The ³K terms of h¹⁶ with Coulomb repulsion on a sphere: a test of Hund's first rule by pair counting

16 electrons occupy the 22 states of one l = 5 shell, without spin–orbit coupling. With n_λ the number of pairs of orbital angular momentum λ,
H = 100 n₀ + 24 n₁ + 26 n₂ + n₃ + 4 n₄ − 11 n₅ − 5 n₆ − 16 n₇ − 5 n₈ − 14 n₉ + 21 n₁₀,
scaled and rounded from Coulomb repulsion on a sphere's surface, less its monopole part. Bound E, the lowest of the 65 ³K terms, and compare it with the term that Hund's rules pick.

Bounds are rounded outwards (lower ones down, upper ones up), the certificate's collected terms down, and the distance to Hund's term up. Gaps and percentages come from the printed numbers.

Hund's term ⁷U occurs once and contains the determinant with m = 5, …, −5 up and m = 5, 4, 3, 2, 1 down. That has n₀ = 5/11, n₁ = 48/11, n₂ = 25/11, n₃ = 413/39, n₄ = 45/11, n₅ = 52/3, n₆ = 65/11, n₇ = 420/17, n₈ = 85/11, n₉ ≈ 33.01 and n₁₀ = 105/11, so, from the unrounded numbers, E(⁷U) ≈ −679.57.

Minimizing ⟨H⟩ over mean n_λ ≥ 0, under conditions that every state obeys, bounds E from below. Of the 120 pairs, spin 1 makes Y = n₁ + n₃ + n₅ + n₇ + n₉ = S(S + 1)/2 + 3·16·14/8 = 85 triplets. L = 7 fixes X = 2 n₁ + 6 n₂ + 12 n₃ + 20 n₄ + 30 n₅ + 42 n₆ + 56 n₇ + 72 n₈ + 90 n₉ + 110 n₁₀ at 56 + 16·14·30 = 6776. So E ≥ −1535.0, at n₆ = 84/5, n₇ = 85 and n₈ = 91/5. The squares of the charge and spin multipoles of rank k ≤ 10 can't be negative: G_k = 16 + 2 Σ R_k n_λ ≥ 0 and G′_k = 48 + 2 (Σ_(λ odd) − 3 Σ_(λ even)) R_k n_λ ≥ 0, with the 6j symbol R_k = 11(−1)^λ{5 5 λ; 5 5 k}. The six holes form pairs too. In a channel of w = 2λ + 1 (singlet) or 3(2λ + 1) (triplet) states, reordering the operators counts h_λ = n_λ + w(1 − 2·16/22) ≥ 0 of them, so n₀ ≥ 5/11, n₁ ≥ 45/11, n₂ ≥ 25/11, n₃ ≥ 105/11, n₄ ≥ 45/11, n₅ ≥ 15, n₆ ≥ 65/11, n₇ ≥ 225/11, n₈ ≥ 85/11, n₉ ≥ 285/11 and n₁₀ ≥ 105/11. With v particles unpaired (the seniority), the quasi-spin Casimir gives n₀ = (16 − v)(8 − v)/44. The levels divide into 1 with v = 2, 9 with v = 4 and 55 with v = 6, so n₀ ≤ 21/11.

Each step imposes the violated condition that raises the bound most. Only the closest runners-up are named, and bounds come from the unrounded minima.
1. G₂ = 16 + (390 n₀ + 351 n₁ + 277 n₂ + 176 n₃ + 60 n₄ − 55 n₅ − 149 n₆ − 198 n₇ − 174 n₈ − 45 n₉ + 225 n₁₀)/195 is −99.4 there. Imposing G₂ ≥ 0 gives E ≥ −1013.4, at n₄ ≈ 29.67, n₅ ≈ 28.19, n₆ ≈ 5.33 and n₉ ≈ 56.81. In its place, n₁₀ ≥ 105/11 would give −1267.0, n₁ ≥ 45/11 would give −1371.4 and n₃ ≥ 105/11 would give −1372.8.
2. G₄ = 16 + (234 n₀ + 156 n₁ + 36 n₂ − 69 n₃ − 107 n₄ − 60 n₅ + 36 n₆ + 96 n₇ + 36 n₈ − 108 n₉ + 36 n₁₀)/117 is −76.4 there. Imposing G₄ ≥ 0 gives E ≥ −753.2, at n₃ ≈ 27.67, n₆ = 230/9, n₇ ≈ 24.36, n₉ ≈ 32.97 and n₁₀ = 85/9. In its place, n₁₀ ≥ 105/11 would give −861.4, G′₉ (which was −55) would give −911.2 and n₁ ≥ 45/11 would give −938.4.
3. G₆ = 16 + (13260 n₀ + 3978 n₁ − 5066 n₂ − 5032 n₃ + 2040 n₄ + 5015 n₅ − 1271 n₆ − 4878 n₇ + 4614 n₈ − 1665 n₉ + 225 n₁₀)/6630 is −35.8 there. Imposing G₆ ≥ 0 gives E ≥ −709.5, at n₁ ≈ 15.12, n₃ ≈ 5.31, n₅ ≈ 5.60, n₆ = 35, n₇ ≈ 7.75 and n₉ ≈ 51.23. In its place, n₅ ≥ 15 would give −713.6.
4. Imposing n₀ ≥ 5/11 gives E ≥ −683.0, at n₀ = 5/11, n₁ ≈ 14.43, n₃ ≈ 5.70, n₅ ≈ 5.57, n₆ = 380/11, n₇ ≈ 8.13 and n₉ ≈ 51.17. In its place, G₁₀ (which was −12) would give −691.1.
5. G₁₀ = 16 + (352716 n₀ − 293930 n₁ + 203490 n₂ − 116280 n₃ + 54264 n₄ − 20349 n₅ + 5985 n₆ − 1330 n₇ + 210 n₈ − 21 n₉ + n₁₀)/176358 is −10.4 there. Imposing G₁₀ ≥ 0 gives E ≥ −667.3, at n₀ = 5/11, n₁ ≈ 13.17, n₄ ≈ 16.05, n₅ ≈ 2.50, n₆ ≈ 16.84, n₇ ≈ 22.82, n₉ ≈ 46.51 and n₁₀ ≈ 1.66. In its place, n₁₀ ≥ 105/11 would give −668.3.
6. G′₃ = 48 + (2730 n₀ − 728 n₁ + 1232 n₂ − 43 n₃ − 805 n₄ + 420 n₅ − 1036 n₆ + 56 n₇ + 924 n₈ − 420 n₉ − 900 n₁₀)/455 is −78.2 there. Imposing G′₃ ≥ 0 gives E ≥ −664.5, at n₀ = 5/11, n₁ ≈ 1.82, n₃ ≈ 18.44, n₅ ≈ 18.11, n₆ ≈ 15.09, n₇ ≈ 19.06, n₈ ≈ 8.27, n₉ ≈ 27.56 and n₁₀ ≈ 11.18. In its place, n₂ ≥ 25/11 would give −664.7.
7. Imposing n₂ ≥ 25/11 gives E ≥ −661.7, at n₀ = 5/11, n₁ ≈ 5.23, n₂ = 25/11, n₃ ≈ 14.77, n₅ ≈ 13.06, n₆ ≈ 16.16, n₇ ≈ 16.54, n₈ ≈ 10.01, n₉ ≈ 35.40 and n₁₀ ≈ 6.10. In its place, n₁ ≥ 45/11 would give −664.2.
8. Imposing n₁₀ ≥ 105/11 gives E ≥ −656.9, at n₀ = 5/11, n₁ ≈ 2.79, n₂ = 25/11, n₃ ≈ 14.57, n₅ ≈ 18.05, n₆ ≈ 15.93, n₇ ≈ 18.56, n₈ ≈ 6.80, n₉ ≈ 31.03 and n₁₀ = 105/11. In its place, n₅ ≥ 15 would give −659.9.
9. Imposing n₁ ≥ 45/11 gives E ≥ −645.3, at n₀ = 5/11, n₁ = 45/11, n₂ = 25/11, n₃ ≈ 11.10, n₅ ≈ 21.60, n₆ ≈ 16.13, n₇ ≈ 16.71, n₈ ≈ 6.60, n₉ ≈ 31.50 and n₁₀ = 105/11. In its place, n₄ ≥ 45/11 would give −653.6.
10. G₅ = 16 − (156 n₀ + 78 n₁ − 22 n₂ − 72 n₃ − 40 n₄ + 33 n₅ + 59 n₆ − 6 n₇ − 66 n₈ + 45 n₉ − 9 n₁₀)/78 is −9.65 there. Imposing G₅ ≥ 0 gives E ≥ −641.4, at n₀ = 5/11, n₁ = 45/11, n₂ = 25/11, n₃ ≈ 7.82, n₄ ≈ 8.85, n₅ ≈ 17.91, n₆ ≈ 7.98, n₇ ≈ 24.41, n₈ ≈ 5.90, n₉ ≈ 30.77 and n₁₀ = 105/11. In its place, n₈ ≥ 85/11 would give −642.5.
11. Imposing n₃ ≥ 105/11 gives E ≥ −637.0, at n₀ = 5/11, n₁ = 45/11, n₂ = 25/11, n₃ = 105/11, n₄ ≈ 6.64, n₅ ≈ 17.01, n₆ ≈ 9.75, n₇ ≈ 23.86, n₈ ≈ 6.34, n₉ ≈ 30.49 and n₁₀ = 105/11. In its place, n₈ ≥ 85/11 would give −638.4.
12. Imposing n₈ ≥ 85/11 gives E ≥ −636.6, at n₀ = 5/11, n₁ = 45/11, n₂ = 25/11, n₃ = 105/11, n₄ ≈ 5.57, n₅ ≈ 19.12, n₆ ≈ 9.43, n₇ ≈ 22.04, n₈ = 85/11, n₉ ≈ 30.20 and n₁₀ = 105/11.
Now all 31 hold. For a certificate, subtract the conditions with rounded multipliers, collect terms, and give all 120 pairs the lowest coefficient:
H ≥ H − 5.8422 G₂ − 88.245 h₀ − 15.065 h₂ − 17.216 h₁₀ − 22.114 h₁ − 1.2602 G₅ − 2.451 h₃ − 0.28223 h₈ + 9.8575 (Y − 85) + 0.051762 (X − 6776)
≥ −947.5376 + 2.5910 n₀ + 2.5912 n₁ + 2.5912 n₂ + 2.5914 n₃ + 2.5913 n₄ + 2.5913 n₅ + 2.5912 n₆ + 2.5913 n₇ + 2.5913 n₈ + 2.5913 n₉ + 2.5914 n₁₀
≥ −947.5376 + 120·2.5910 ≥ −636.7. The unrounded certificate, which isn't printed, proves the stronger −636.6.

The best ³K vector in 642 determinants, with n_λ ≈ 0.46, 4.42, 2.58, 10.78, 5.21, 17.18, 7.81, 23.22, 9.36, 29.40, 9.59, gives E ≤ −606.1. Its excess of 30.6 over −636.7 comes from the certificate's terms (multiplier times value in the unrounded state), led by 5.8422·1.40 for G₂ (27%), 22.114·0.328 for h₁ (24%), 1.2602·4.69 for G₅ (19%), 15.065·0.309 for h₂ (15%) and 2.451·1.23 for h₃ (10%). The linear program (10 ms) leaves a gap of 41% of 73.5, that vector's distance to ⁷U. For O cubic in the fermion operators, O†O + OO† ≥ 0 has no three-body part. These T1 and T2 conditions (0.2 s) raise the bound to −620.4 (gap 19%).
So 59.1 ≤ E − E(⁷U) ≤ 73.5, with the lower bound from the run with T1 and T2, whose own certificate isn't printed. The ³K terms obey Hund's first rule, as is proved from step 5 on.

Lower and upper bounds on the lowest term of each of these types, measured from ⁷U:
term | how many | linear program | + T1, T2 | at most
³F | 46 | 45.1 | 62.1 | 78.0
³G | 46 | 44.7 | 61.5 | 78.2
³H | 60 | 44.2 | 60.9 | 77.4
³I | 56 | 43.6 | 60.0 | 73.2
³K | 65 | 42.9 | 59.1 | 73.5
³L | 57 | 42.0 | 58.0 | 72.3
³M | 61 | 41.1 | 56.8 | 71.0
³N | 50 | 40.1 | 55.4 | 71.5
³O | 50 | 38.9 | 54.0 | 67.9